Handy–Bessis bounds for the potential 2r inside a hard wall at r = 6 (two dimensions, ℓ = 3)

A particle in two dimensions has H = ½p² + V(r) inside a hard wall at r = 6, with V = 2r and ħ = m = 1. Its angular momentum is ℓ = 3. Bound the lowest level of this sector, E₀.

Bounds, including derived ones, are rounded outwards (lower ones down, upper ones up). Widths and widening factors come from the printed numbers.

The reduced radial function u obeys −0.5u″ + Uu = Eu, with U = 4.375r⁻² + 2r, and vanishes at the origin like r^(7/2). The lowest state has no node, so μₜ = ∫rᵗ Gu dr, with G = r^(7/2), are the moments of a positive measure. For a test function Gh, (H − E)Gh = GR with
  R = −0.5h″ − 3.5r⁻¹h′ + (2r − E)h.
At E = E₀, ∫GRu dr = −σh(6), where σ = 0.5r^(7/2) |u′| at r = 6. Taking h = rᵗ gives
  2μₜ₊₁ − Eμₜ − 0.5t(t + 6)μₜ₋₂ + σ·6ᵗ = 0
With μ₀ = 1, in terms of E, μ₁ and μ₋₁,
  σ = E − 2μ₁
  μ₂ = −3E + 6μ₁ + 0.5Eμ₁ + 1.75μ₋₁
  μ₃ = 4 − 18E − 1.5E² + 36μ₁ + 3Eμ₁ + 0.25E²μ₁ + 0.875Eμ₋₁
  μ₄ = (−1696E − 144E² − 12E³ + 3564μ₁ + 288Eμ₁ + 24E²μ₁ + 2E³μ₁ + 7E²μ₋₁)/16

Their Hankel matrix must be positive, also when weighted by 6r⁻¹ − 1. For instance,
  μ₂ − μ₁² = −3E + 6μ₁ + 0.5Eμ₁ + 1.75μ₋₁ − μ₁² ≥ 0
  μ₁μ₃ − μ₂² = (−144E² + 64μ₁ + 288Eμ₁ + 24E²μ₁ + 168Eμ₋₁ − 48Eμ₁² − 336μ₁μ₋₁ − 14Eμ₁μ₋₁ − 49μ₋₁²)/16 ≥ 0
Where that fails, some h has R > 0 and is not negative at a wall, which the integral above forbids at E₀. At E = 5.73,
  h = −r⁵ + 23r⁴ − 207r³ + 920r² − 2033r + 1800
  h′ = −5r⁴ + 92r³ − 621r² + 1840r − 2033
  h″ = −20r³ + 276r² − 1242r + 1840
  R = −2r⁶ + 51.73r⁵ − 545.79r⁴ + 3053.61r³ − 9797.6r² + 18043.59r − 17674 + 7115.5r⁻¹
R is positive for 0 < r < 6, with minimum 0.46 at r ≈ 1.64. As h > 0 too, the local energy E + R/h exceeds E, and E₀ > 5.73 (Barta).
At E = 5.97,
  h = −r⁷ + 25r⁶ − 257r⁵ + 1384r⁴ − 4050r³ + 5710r² − 1542r − 3134
  h′ = −7r⁶ + 150r⁵ − 1285r⁴ + 5536r³ − 12150r² + 11420r − 1542
  h″ = −42r⁵ + 750r⁴ − 5140r³ + 16608r² − 24300r + 11420
  R = −2r⁸ + 55.97r⁷ − 663.25r⁶ + 4347.79r⁵ − 17262.48r⁴ + 42666r³ − 64852.7r² + 57612.74r − 26970.02 + 5397r⁻¹
R is positive for 0 < r < 6, with minimum 1.0 at r ≈ 2.19. Here h(6) = 70, and h changes sign at r ≈ 3.48. Kept only where h < 0, so that hR < 0, the test function is a trial state of energy below E, so E₀ < 5.97.
The table has the best bounds found as more moments are used, each with an exactly checked h. Diagonalization guides the search for E. The interval's width is relative to the first excitation energy in this sector, E₁ − E₀ ≈ 1.67.

moments up to | matrix size | E₀ | width | seconds
r² | 2 | ≥ 2.24 | — | 0.03
r⁴ | 3 | [5.16, 10.31] | 3.1 | 0.06
r⁶ | 4 | [5.77, 6.91] | 0.68 | 0.05
r⁸ | 5 | [5.813, 5.94] | 0.076 | 0.06
r¹⁰ | 6 | [5.847, 5.877] | 0.018 | 0.06
r¹² | 7 | [5.8679, 5.8703] | 0.0014 | 0.08
r¹⁴ | 8 | [5.86866, 5.86937] | 4.3×10⁻⁴ | 0.1
r¹⁶ | 9 | [5.868899, 5.868931] | 1.9×10⁻⁵ | 0.1
r²⁰ | 11 | [5.86892243, 5.86892306] | 3.8×10⁻⁷ | 0.2
r²⁴ | 13 | [5.86892265, 5.86892266] | 6.0×10⁻⁹ | 0.2

With moments up to r⁸: leaving out the matrix weighted by 6r⁻¹ − 1 widens the interval to [5.81, 6.53], by a factor of 5.7. Leaving out the sign of σ widens the interval to [5.799, 5.94], by a factor of 1.11.

Let E* be the lowest level for ℓ = 4. With test functions r^(9/2) h, and now μₜ = ∫rᵗ r^(9/2) u dr and σ = 0.5r^(9/2) |u′| at r = 6,
  R = −0.5h″ − 4.5r⁻¹h′ + (2r − E)h
  2μₜ₊₁ − Eμₜ − 0.5t(t + 8)μₜ₋₂ + σ·6ᵗ = 0
  σ = E − 2μ₁
  μ₂ = −3E + 6μ₁ + 0.5Eμ₁ + 2.25μ₋₁
  μ₃ = 5 − 18E − 1.5E² + 36μ₁ + 3Eμ₁ + 0.25E²μ₁ + 1.125Eμ₋₁
At E = 6.75,
  h = r⁷ + 300r⁶ − 10000r⁵ + 131000r⁴ − 895000r³ + 3398000r² − 6837000r + 5722000
  h′ = 7r⁶ + 1800r⁵ − 50000r⁴ + 524000r³ − 2685000r² + 6796000r − 6837000
  h″ = 42r⁵ + 9000r⁴ − 200000r³ + 1572000r² − 5370000r + 6796000
  R = 2r⁸ + 593.25r⁷ − 22025r⁶ + 329447.5r⁵ − 2686850r⁴ + 13162250r³ − 39754500r² + 72361250r − 72603500 + 30766500r⁻¹
R is positive for 0 < r < 6, with minimum 330 at r ≈ 3.26. Also h > 0, so E* > 6.75.
At E = 7,
  h = −r⁷ + 26r⁶ − 279r⁵ + 1570r⁴ − 4780r³ + 6848r² − 1199r − 5183.1
  h′ = −7r⁶ + 156r⁵ − 1395r⁴ + 6280r³ − 14340r² + 13696r − 1199
  h″ = −42r⁵ + 780r⁴ − 5580r³ + 18840r² − 28680r + 13696
  R = −2r⁸ + 59r⁷ − 740r⁶ + 5145.5r⁵ − 21642r⁴ + 56223.5r³ − 88014r² + 76896.8r − 32198.3 + 5395.5r⁻¹
R is positive for 0 < r < 6, with minimum 0.36 at r ≈ 2.58. Here h(6) = 6.9, and h changes sign at r ≈ 3.77, so E* < 7.
Moments up to r²⁴ put E* in [6.84014065, 6.84014066], and E* − E₀ in [0.97121799, 0.97121801].